A two-dimensional donor in a lens-shaped cavity and an electric field

Hard parabolas keep an electron to r + z < 8 and r − z < 8, with H = −½∇² − 1/r + 0.05z, in effective atomic units. Enclose E, the lowest level that is odd in y, in the continuum (y, z) plane.

Bounds are rounded outwards (lower ones down, upper ones up), as are the least and greatest ratios before they are added. Gaps come from the printed numbers.

The cavity runs from z = −4 to 4, so the free atom gives E ≥ −2/9 − 0.2.

With ξ = r + z, η = r − z and ψ = y f(ξ)g(η), r(H − ε)ψ/ψ = α(ξ) + β(η) − 1, where
  αf = −ξf″ − 1.5f′ + (0.0125ξ² − ½εξ)f,
  βg = −ηg″ − 1.5g′ + (−0.0125η² − ½εη)g.
For positive f and g that vanish at the wall, min α + min β ≥ 1 proves E ≥ ε, and max α + max β ≤ 1 proves E ≤ ε, since (H − ε)ψ/ψ then has one sign (Barta). Put ξ = 8t in f and η = 8t in g, with derivatives in t from now on. When a quotient's numerator and denominator are expanded in t^j(1 − t)^(n − j), it is a weighted mean of the ratios of their coefficients.

At ε = −0.25:
  αf = −0.125t f″ − 0.1875f′ + (t + 0.8t²)f, and a finite α needs f″(1) = −(3/2)f′(1),
  f = (1 − t)(23 − 46t + 42t² − 19t³ + 4t⁴) = 23 − 69t + 88t² − 61t³ + 23t⁴ − 4t⁵,
  α = (12.9375 − 19.0625t + 10.4t² − 8.55t³ + 14.6t⁴ − 11.2t⁵ + 3.2t⁶)/(23 − 46t + 42t² − 19t³ + 4t⁴),
  with ratios 12.9375/23 ≈ 0.563, 58.5625/92 ≈ 0.637, 109.15/157 ≈ 0.695, 101.175/149 ≈ 0.679, 54.7875/84 ≈ 0.652, 16.2625/27 ≈ 0.602, 2.325/4 ≈ 0.581.
  βg = −0.125t g″ − 0.1875g′ + (t − 0.8t²)g, and a finite β needs g″(1) = −(3/2)g′(1),
  g = (1 − t)(11 − 16t + 16t² − 9t³ + 2t⁴) = 11 − 27t + 32t² − 25t³ + 11t⁴ − 2t⁵,
  β = (5.0625 − 3.9375t − 6.925t² + 21.925t³ − 21.8t⁴ + 9.2t⁵ − 1.6t⁶)/(11 − 16t + 16t² − 9t³ + 2t⁴),
  with ratios 5.0625/11 ≈ 0.460, 26.4375/50 ≈ 0.529, 49.325/101 ≈ 0.488, 56.1/115 ≈ 0.488, 38.9875/76 ≈ 0.513, 14.3625/27 ≈ 0.532, 1.925/4 ≈ 0.481.
Since 0.56 + 0.46 > 1, E ≥ −0.25.

At ε = −0.14:
  αf = −0.125t f″ − 0.1875f′ + (0.56t + 0.8t²)f,
  f = (1 − t)(18 − 30t + 22t² − 7t³ + t⁴) = 18 − 48t + 52t² − 29t³ + 8t⁴ − t⁵,
  α = (9 − 13.42t + 12.1625t² − 15.1175t³ + 13.68t⁴ − 5.04t⁵ + 0.8t⁶)/(18 − 30t + 22t² − 7t³ + t⁴),
  with ratios 9/18 ≈ 0.5000, 40.58/78 ≈ 0.5203, 80.0625/142 ≈ 0.5638, 79.3325/141 ≈ 0.5626, 42.1025/82 ≈ 0.5134, 12.5175/27 ≈ 0.4636, 2.065/4 ≈ 0.5163.
  βg = −0.125t g″ − 0.1875g′ + (0.56t − 0.8t²)g,
  g = (1 − t)(7 − 4t + 2t² − t³) = 7 − 11t + 6t² − 3t³ + t⁴,
  β = (2.0625 + 2.2325t − 5.59t² + 4.32t³ − 2.16t⁴ + 0.8t⁵)/(7 − 4t + 2t² − t³),
  with ratios 2.0625/7 ≈ 0.2946, 12.545/31 ≈ 0.4047, 23.965/56 ≈ 0.4279, 21.57/51 ≈ 0.4229, 8.9525/23 ≈ 0.3892, 1.665/4 ≈ 0.4163.
Since 0.564 + 0.428 < 1, E ≤ −0.14.

Polynomials fitted to flatten α and β do better, and are checked exactly. Numerical solutions guide the fits and each ε. The ranges are taken at ε ≈ E, and gaps are relative to the free level's binding 2/9. Degrees 2 and 3 gave no enclosure.
degree | range of α | range of β | lower | upper | relative gap | seconds
4 | 0.10 | 0.065 | −0.33 | −0.15 | 0.81 | 0.2
6 | 6.5e-4 | 0.0024 | −0.1942 | −0.1925 | 0.0077 | 0.1
8 | 2.7e-5 | 4.7e-5 | −0.193360 | −0.193319 | 1.8e-4 | 0.2
11 | 2.5e-8 | 7.5e-8 | −0.193339830 | −0.193339775 | 2.5e-7 | 0.2
α and β approach the separation constants 0.5667 and 0.4333 (uncertified).

Varying the coefficient of z:
coefficient of z | lower | upper
−0.05 | −0.19334 | −0.19333
0 | −0.18577 | −0.18576
0.05 | −0.19334 | −0.19333
0.1 | −0.21580 | −0.21579
E is concave in that coefficient, so at 0.05 the chords give −0.45 ≤ ⟨z⟩ ≤ −0.15.